Partition function of an Ising spin glass on a 2×4 grid with both diagonals

Spins σ = ±1 on sites a to h have H = −ΣJσσ′ over 16 bonds.
J = 1: ab, ae, bc, bf, bg, cf, ch, dg, dh, ef, fg
J = −1: af, be, cd, cg, gh
Bound ln Z at kT = 2.

Bounds are rounded outwards (lower ones down, upper ones up), and the gaps between them come from the printed numbers.

As a trial state, keep only the tree af, be, bg, cd, dg, fg, gh. Correlations multiply along it, with t = tanh(1/2) = 0.4621, so the other bonds' J⟨σσ⟩ are: ab via fg, −t³; ae via fgb, t⁴; bc via gd, −t³; bf via g, t²; cf via dg, −t³; cg via d, t²; ch via dg, t³; dh via g, −t²; ef via bg, −t³. Gibbs–Bogoliubov adds (t² − 3t³ + t⁴)/T to 8 ln 2 + 7 ln cosh(1/2), so ln Z ≥ 6.367. Retuning the tree's correlations gives 6.383, with cd moving most, to −0.55.

If a random tree contains each bond with probability ρ, then H is the mean of tree models with couplings J/ρ, and convexity bounds ln Z from above. With the three trees
ae, af, bg, cf, ch, dh, fg
ae, be, bf, bg, cd, cg, gh
ab, bc, bf, cg, dg, dh, ef
equally likely, ln Z ≤ 8 ln 2 + (11/3) ln cosh(3/2) + (10/3) ln cosh(3/4) ≤ 9.543. Over all 2,304 spanning trees, ρ is the effective resistance: 1/3 on bf, cg; 5/12 on bc, bg, cf, fg; 11/24 on ab, af, be, cd, ch, dg, ef, gh; 1/2 on ae, dh. That gives 9.390.

Any n sites can hold Σρ ≤ n − 1, and within that limit the best ρ evens out |J|/ρ. The densest part is the whole graph, with Σ|J| = 16 for seven tree bonds. So ln Z ≤ 8 ln 2 + 7 ln cosh(8/7) ≤ 9.372, whatever the signs.

Splitting Z by the relative signs of some spins merges them into one, which feels the sum of their fields. Each line bounds one branch's ln Z with its own best ρ, after any constant ΣJσσ′/T among the merged spins.
c = g: field 2b + 2f; −1/2 + 7 ln 2 + 4 ln cosh(5/4) + ln cosh(1/2) ≤ 7.016
c = −g: field −2d + 2h; 1/2 + 7 ln 2 + 2 ln cosh(5/4) + 3 ln cosh(1) ≤ 7.925
c = g = d: field 2b + 2f + h; −1/2 + 6 ln 2 + 4 ln cosh(5/4) + ln cosh(1/2) ≤ 6.322
c = g = −d: field 2b + 2f − h; −1/2 + 6 ln 2 + 4 ln cosh(5/4) + ln cosh(1/2) ≤ 6.322
c = −g = d: field 3h; −1/2 + 6 ln 2 + ln cosh(3/2) + 3 ln cosh(1) ≤ 5.816
c = −g = −d: field h; 3/2 + 6 ln 2 + 3 ln cosh(1) + ln cosh(1/2) ≤ 7.081
c = g = d = a: field 3b + e + f + h; −1/2 + 5 ln 2 + ln cosh(3/2) + 2 ln cosh(5/4) + ln cosh(1/2) ≤ 5.213
c = g = d = −a: field b − e + 3f + h; −1/2 + 5 ln 2 + ln cosh(3/2) + 2 ln cosh(5/4) + ln cosh(1/2) ≤ 5.213
c = g = −d = a: field 3b + e + f − h; −1/2 + 5 ln 2 + ln cosh(3/2) + 2 ln cosh(5/4) + ln cosh(1/2) ≤ 5.213
c = g = −d = −a: field b − e + 3f − h; −1/2 + 5 ln 2 + ln cosh(3/2) + 2 ln cosh(5/4) + ln cosh(1/2) ≤ 5.213
c = −g = d = a: field b + e − f + 3h; −1/2 + 5 ln 2 + ln cosh(3/2) + 3 ln cosh(1) ≤ 5.123
c = −g = d = −a: field −b − e + f + 3h; −1/2 + 5 ln 2 + ln cosh(3/2) + 3 ln cosh(1) ≤ 5.123
c = −g = −d = a: field b + e − f + h; 3/2 + 5 ln 2 + 3 ln cosh(1) + ln cosh(1/2) ≤ 6.388
c = −g = −d = −a: field −b − e + f + h; 3/2 + 5 ln 2 + 3 ln cosh(1) + ln cosh(1/2) ≤ 6.388
The table sums Z over these branches and those of further splits, giving each its own retuned tree for the lower bound. The spins are picked greedily for the upper bound, in an untimed search. Gaps are relative to ln Z − 8 ln 2, which by enumeration is 1.354.
spins merged | ln Z ≥ | ln Z ≤ | gap | time
cg | 6.740 | 8.264 | 113% | 0.06 s
cgd | 6.765 | 7.878 | 82% | 0.1 s
cgda | 6.787 | 7.723 | 69% | 0.2 s
cgdae | 6.886 | 7.094 | 15% | 0.2 s

Of twelve rings of 3 bonds, abe, abf, aef, bcg, bef, cdh, cfg and dgh are frustrated; of 17 rings of 4 bonds, 12 are frustrated. Enumeration gives the levels −6 (×20), −4 (×56), −2 (×48), 0 (×24), … and ln Z = 6.899. Bethe's choice ρ = 1 gives 7.467, which the bounds already show to be too high. At other temperatures, without branching, ln Z is bounded as follows.
T | tree ≥ | exact | reweighted ≤
8 | 5.60 | 5.66 | 5.83
4 | 5.77 | 5.96 | 6.64
1 | 8.57 | 9.35 | 16.77
1/2 | 14.15 | 15.05 | 32.70